Barta bounds for the odd (0,1) level of charges 1 and 1 in a plane at R = 8

An electron in ℝ² has H = −½Δ − 1/r_A − 1/r_B in atomic units, with A and B fixed 8 apart. With ξ = (r_A+r_B)/8 and η = (r_B−r_A)/8, the odd (0,1) state is y f(ξ)g(η), y being the coordinate across the axis, where f has no node and g has one node. We enclose its energy E without any integral.

Bounds are rounded outwards (lower ones down, upper ones up). Gaps come from the printed bounds.

For E = −(1/32)p², 2r_Ar_B(H−E) acts on fg as the sum of
X = −(ξ²−1)∂² − 3ξ∂ + p²(ξ²−1) − 16ξ and Y = −(1−η²)∂² + 3η∂ + p²(1−η²).
X's lowest eigenvalue α and Y's second β grow with p and cancel at this level, so α + β ≥ 0 at some p proves E ≥ −(1/32)p². Barta's inequality, applied between the nodes, keeps them within the ranges of Xf/f and Yg/g for trial functions with the right numbers of nodes. These ratios have poles unless Xf and Yg vanish at the nodes.

From below, take p = 3.28, t = (ξ−1)/(ξ+1) in [0,1), and f = (ξ+1)^(0.94) e^(−3.28ξ)h(t). Then Xf/f has the term (6.56×2.44 − 16)ξ ≥ 0.0064, and the rest is −7.5764 − 1.3536t − [t(1−t)²h″ + (1.5 − 13.24t − 1.38t²)h′]/h. Put h = exp(∫v dt) with v = 0.1. That makes the rest
−7.7264 − 0.0396t + 0.158t² − 0.01t³,
whose turning and end values are −7.7264 at t = 0, −7.7289 at 0.13 and −7.6180 at 1. Adding the ξ term's 0.0064, α ≥ −7.723.
Put g = ηexp(∫v dη) with v = 1.9η − 0.3η³. Then Yg/g = 10.7584 − 10.7584η² − (1−η²)(1.9 + 2.71η² − 1.14η⁴ + 0.09η⁶) + 3η(1.9η − 0.3η³) − (0.8 − 4.4η² + 0.6η⁴), the last bracket coming from differentiating the factor η. That is
8.0584 − 1.4684η² + 2.35η⁴ − 1.23η⁶ + 0.09η⁸,
whose turning and end values are 8.0584 at η = 0, 7.7636 at ±0.70, 7.8033 at ±0.96 and 7.8000 at ±1. So β ≥ 7.763, α + β ≥ 0.04, and E ≥ −(1/32)(3.28)² ≥ −0.3362. Here and below, coefficients are shown rounded, but each step and value uses the exact ones.

From above, take p = 3.25, and f = (ξ+1)^(0.96) e^(−3.25ξ)h(t). Then Xf/f has the term (6.5×2.46 − 16)ξ ≤ −0.01, and the rest is −7.68 − 1.4016t − [t(1−t)²h″ + (1.5 − 13.08t − 1.42t²)h′]/h. Put h = exp(∫v dt) with v = 0.1. That makes the rest
−7.83 − 0.1036t + 0.162t² − 0.01t³,
whose turning and end values are −7.8300 at t = 0, −7.8469 at 0.33 and −7.7816 at 1. Adding the ξ term's −0.01, α ≤ −7.791.
Put g = ηexp(∫v dη) with v = 1.94η − 0.39η³. Then Yg/g = 10.5625 − 10.5625η² − (1−η²)(1.94 + 2.5936η² − 1.5132η⁴ + 0.1521η⁶) + 3η(1.94η − 0.39η³) − (0.88 − 4.66η² + 0.78η⁴)
= 7.7425 − 0.7361η² + 2.1568η⁴ − 1.6653η⁶ + 0.1521η⁸,
whose turning and end values are 7.7425 at η = 0, 7.6675 at ±0.48, 7.7499 at ±0.85 and 7.6500 at ±1. So β ≤ 7.750, α + β ≤ −0.041, and E ≤ −(1/32)(3.25)² ≤ −0.3300.

At p = 3.28, α's floor −7.723 becomes −8.93 without the coefficient 0.1. At p = 3.28, β's floor 7.763 becomes 2.10 without the coefficient 1.9 and 7.44 without the coefficient −0.3. Without (ξ+1)^(0.94), Xf/f would fall like −6.16ξ and give no bound.

Tuning p and the polynomials in the two exponents, of the listed degrees in t and η, gives these bounds on E. It starts from a fit to the finite-difference results below. The slack is how far the floors lie under α and β at the true p.
degrees | lower | upper | gap/(−E) | slack under α, β | time
0, 0 | −0.643 | −0.224 | 125% | 1, 5 | 4 ms
0, 2 | −0.370 | −0.314 | 17% | 1, 0.2 | 30 ms
1, 4 | −0.3347 | −0.3326 | 0.63% | 0.0009, 0.02 | 50 ms
1, 6 | −0.33411 | −0.33351 | 0.18% | 0.0009, 0.002 | 50 ms
2, 8 | −0.334029 | −0.334008 | 0.0063% | 7×10⁻⁵, 0.0003 | 60 ms
3, 12 | −0.33401881 | −0.33401856 | 7.5×10⁻⁵% | <10⁻⁶, 3×10⁻⁶ | 90 ms

Finite differences, uncertified, give E ≈ −0.334019 and α = −β ≈ −7.766.